Saturation field of competing exchange on a modulated kagome lattice, J = (−1, 0.4, 1)

Spins 1/2 sit on an infinite kagome lattice with a periodic pattern of couplings. Its 2D cell has nine sites (A1 to A6, B1 to B3), and B3(0,−1) is B3 shifted by (0,−1) cells. Each cell's 18 bonds form three symmetry classes:
class 1, J₁ = −1: A1–B1, A2–B2, A3–B2, A4–B3, A5–B1, A6–B3 (making three-site paths)
class 2, J₂ = 0.4: A1–B3(0,−1), A2–B1, A3–B1(−1,1), A4–B2, A5–B3, A6–B2(1,0) (making three-site paths)
class 3, J₃ = 1: A1–A2, A1–A4(0,−1), A2–A6(−1,0), A3–A4, A3–A5(−1,1), A5–A6 (making hexagons)
H = Σ J Sᵢ·Sⱼ − h Σ Sᶻᵢ counts each bond once, with ħ = 1. Bound h*, the least h at which the fully polarized state is a ground state.

Bounds are rounded outwards (lower ones down, upper ones up). Gaps come from the printed bounds.

Let p₁, p₂, p₃ average the singlet projector Π = 1/4 − S·S by class, and n average ν = 1/2 − Sᶻ. A cell's energy exceeds the polarized state's by 6p₁ − 2.4 p₂ − 6p₃ + 9hn. Since 0 ≤ Πᵢⱼ ≤ νᵢ + νⱼ, and the antiferromagnetic couplings sum to 2.4 at A1 and 0.8 at B1, h* ≤ 2.4.

Give a magnon, or one flipped spin, the amplitudes u = 5, −6, −6, 6, −5, 6, 0, −3, 3 on A1, A2, A3, A4, A5, A6, B1, B2, B3, changing sign with each step along the second axis. A bond's Π is then (Δu)²/2, and by class Σ(Δu)² is 4 × 3² + 2 × 5² = 86, 2 × 6² + 2 × 8² + 2 × 9² = 362 and 4 × 11² + 2 × 12² = 772. So h* ≥ (−86 + 0.4 × 362 + 772)/(2 × 212) = 2077/1060 > 1.959.

This optimized state lies below the polarized one for h under its entry, by interval arithmetic.
state | h* ≥
one magnon, with Bloch phases (120°, −120°) per cell | 1.986
A search for compact bound states of two, three or four magnons found none that beats one magnon.

Spread the coefficients of 6p₁ − 2.4 p₂ − 6p₃ + 9hn over a cluster to make an operator W, perhaps with added terms whose weights cancel over equivalent places. If W ≥ 0, then summing its symmetry copies shows that no state lies below the polarized one, so h* ≤ h. Here are three of 36 clusters tried with tuned weights, each the best trade-off of bound and simplicity in its size range:
I, B1 with its four neighbours: B1, A2, A3(1,−1), A1, A5
II, B1 with its four neighbours and two further sites: B1, A2, A3(1,−1), A1, A5, A6, A4(0,−1)
III, a hexagon with three of its six neighbours: A1, B1, A3(1,−1), B2(1,−1), A6(0,−1), B3(0,−1), A5, A4(0,−1), A2(1,−1)
The table has the best h at which a search by Newton's method certified each, to 0.001, with the number of free weights in brackets.
cluster | sites | equal weights | tuned weights | added pair terms | added three-site terms | gap relative to 1.986 | seconds
I | 5 | 2.178 | 2.068 (1) | none free | none free | 4.1% | 0.5
II | 7 | 2.183 | 2.068 (3) | 2.068 (5) | none free | 4.1% | 2
III | 9 | 2.023 | 1.987 (2) | 1.987 (4) | 1.987 (5) | 0.050% | 0.7

At h = 1.99, number the sites of III from 1 to 9 and share out these weights evenly:
Π, class 1, total 6: 4.3 over 1–2, 3–4, 5–6; 1.7 over 2–7, 4–9, 6–8
Π, class 2, total −2.4: −2.4 over 1–6, 2–3, 4–5
Π, class 3, total −6: −6 over 1–8, 3–7, 5–9
ν, A sites, total 11.94: 6.44 over 1, 3, 5; 5.5 over 7, 8, 9
ν, B sites, total 5.97: 5.97 over 2, 4, 6
With 1 to 6 flipped spins, W's lowest levels are 0.0036, 0.074, 0.19, 1.8, 3.8, 6.1, and no other sector of flipped spins goes below the least of them. Interval Cholesky factorization proves W ≥ 0.0036 outside the polarized state, where it vanishes, so h* ≤ 1.99. The table's 1.987 comes from a separate certificate at that h, with the weights tuned to seven decimals.

The best upper bound is the table's entry for III with tuned weights, whose certificate isn't printed. So 1.986 ≤ h* ≤ 1.987. The two sides are only 0.001 apart.